16 + 10 unequal charges on the sphere S⁴ with the Coulomb repulsion 1/r

26 classical particles lie on the unit sphere in ℝ⁵: 16 of kind A with charge q = 1 and 10 of kind B with charge q = 3. A pair at chord distance r has the energy qq′ times 1/r. Enclose the lowest total energy E₀.

Bounds are rounded outwards (lower ones down, upper ones up). Unless stated otherwise, gaps come from the printed bounds.

With t = x·y = 1 − r²/2, two unit charges have f(t) = 1/(2 − 2t)^(1/2). The zonal polynomials of S⁴ are P₁ = t, P₂ = (5t² − 1)/4, P₃ = (7t³ − 3t)/4, P₄ = (21t⁴ − 14t² + 1)/8, … By the addition theorem, Σ_ij z_i z_j P_k(t_ij) ≥ 0 for any weights z.

First take z = q. Then any h = Σ c_k P_k ≤ f with c₁, c₂, … ≥ 0 gives E₀ ≥ [2116c₀ − 106h(1)]/2, as Σq = 46 and Σq² = 106. That is the Delsarte–Yudin problem for M = 1058/53 ≈ 19.962 equal particles. If their low multipoles vanished, a particle's partners would have Σ t^j = M⟨t^j⟩ − 1, with the uniform average ⟨t^j⟩, that is −1, 2.9925, −1, 0.7111, … The best h of degree m touches f at the nodes t of their Gauss or Radau rule, with weights w, and proves 53 Σ w f. The table uses the unrounded t and w.
m | t (w) | f(t) | lower bound
1 | −0.053 (18.96) | 0.6892 | 692.6
2 | −1 (2.79), 0.111 (16.17) | 0.5000, 0.7499 | 716.6
3 | −0.547 (7.36), 0.261 (11.61) | 0.5685, 0.8224 | 727.50

A single h touches f at the same t for all pairs, whatever their charges. Instead give pairs of the kinds a and b their own h_ab = c_ab + Σ G_k[a, b] P_k ≤ f. If the matrices G_k are positive semidefinite, each multipole term T_k = ½ Σ_ij q_i q_j G_k[a_i, a_j] P_k(t_ij) is nonnegative, and E is a constant plus Σ_pairs qq′(f − h_ab) + Σ T_k. A certificate of degree 4, checked in interval arithmetic, is
h_AA = 0.77799 + 0.4917 P₁ + 0.345 P₂ + 0.2133 P₃ + 0.082 P₄
h_AB = 0.77068 + 0.4544 P₁ + 0.2786 P₂ + 0.1309 P₃ + 0.027 P₄
h_BB = 0.76164 + 0.42 P₁ + 0.225 P₂ + 0.0804 P₃ + 0.0089 P₄
The G_k pass an exact positivity test, with determinants 3.5×10⁻⁵, 7.0×10⁻⁶, 1.5×10⁻⁵, 8.0×10⁻⁷. The constant is qq′c_ab for each pair, less ½q² Σ_k G_k[a, a] for each particle:
E₀ ≥ 120 × 0.77799 + 480 × 0.77068 + 405 × 0.76164 − 8 × 1.132 − 45 × 0.7343 = 729.6499.

Semidefinite programs give the best certificates. The middle columns are the dual optimum's nearest shell with at least 0.05 partners, as t (partners), and are uncertified.
degree | A around A | A around B | B around B | lower bound | seconds
1 | 0.006 (15) | −0.039 (16) | −0.086 (9) | 692.8 | 0.08
2 | 0.209 (13.38) | 0.133 (13.03) | 0.052 (8.02) | 717.1 | 0.1
4 | 0.51 (5.69) | 0.312 (9.63) | 0.134 (6.29) | 729.678 | 0.1
5 | 0.494 (7.44) | 0.329 (7.65) | 0.141 (6.99) | 729.887 | 0.2
9 | 0.491 (7.97) | 0.328 (7.24) | 0.149 (7.07) | 729.919 | 0.4
16 | 0.491 (7.97) | 0.328 (7.24) | 0.149 (7.07) | 729.919 | 0.6

The best of 800 numerical descents has its nearest pairs in these ranges (up to four in a row).
pairs | t (partners) | energy of all such pairs
A around A | 0.64 to 0.46 (5.25), 0.23 (0.5), 0.11 (0.5), 0.03 to −0.02 (1.38) | 91.6513
A around B | 0.39 to 0.32 (7.4), 0.26 to 0.23 (1.2), −0.17 (0.4), −0.3 to −0.35 (4.6) | 354.7135
B around B | 0.19 to 0.15 (6), −0.65 to −0.7 (3) | 284.0597
So 729.919 ≤ E₀ ≤ 730.425. Relative to the correlation energy (the 73.58 saved over random positions), the gap is 4.0% with a single h of degree 3, and with matrices 51% at degree 1, 18% at 2, 1.0% at 4, 0.73% at 5, 0.69% at 9 and 0.69% at 16.

From unrounded values, the last gap comes from T₅ (19%), f − h on AB pairs (17%), f − h on AA pairs (16%), T₆ (15%) and other terms, each no larger (33% in all). In the degree-16 certificate, the top eigenvectors of G₁, G₂, …, times the charges, weight a B 2.74, 2.34, 1.71, 0.81, −0.32, −1.81 times as much as an A, against the charge ratio 3.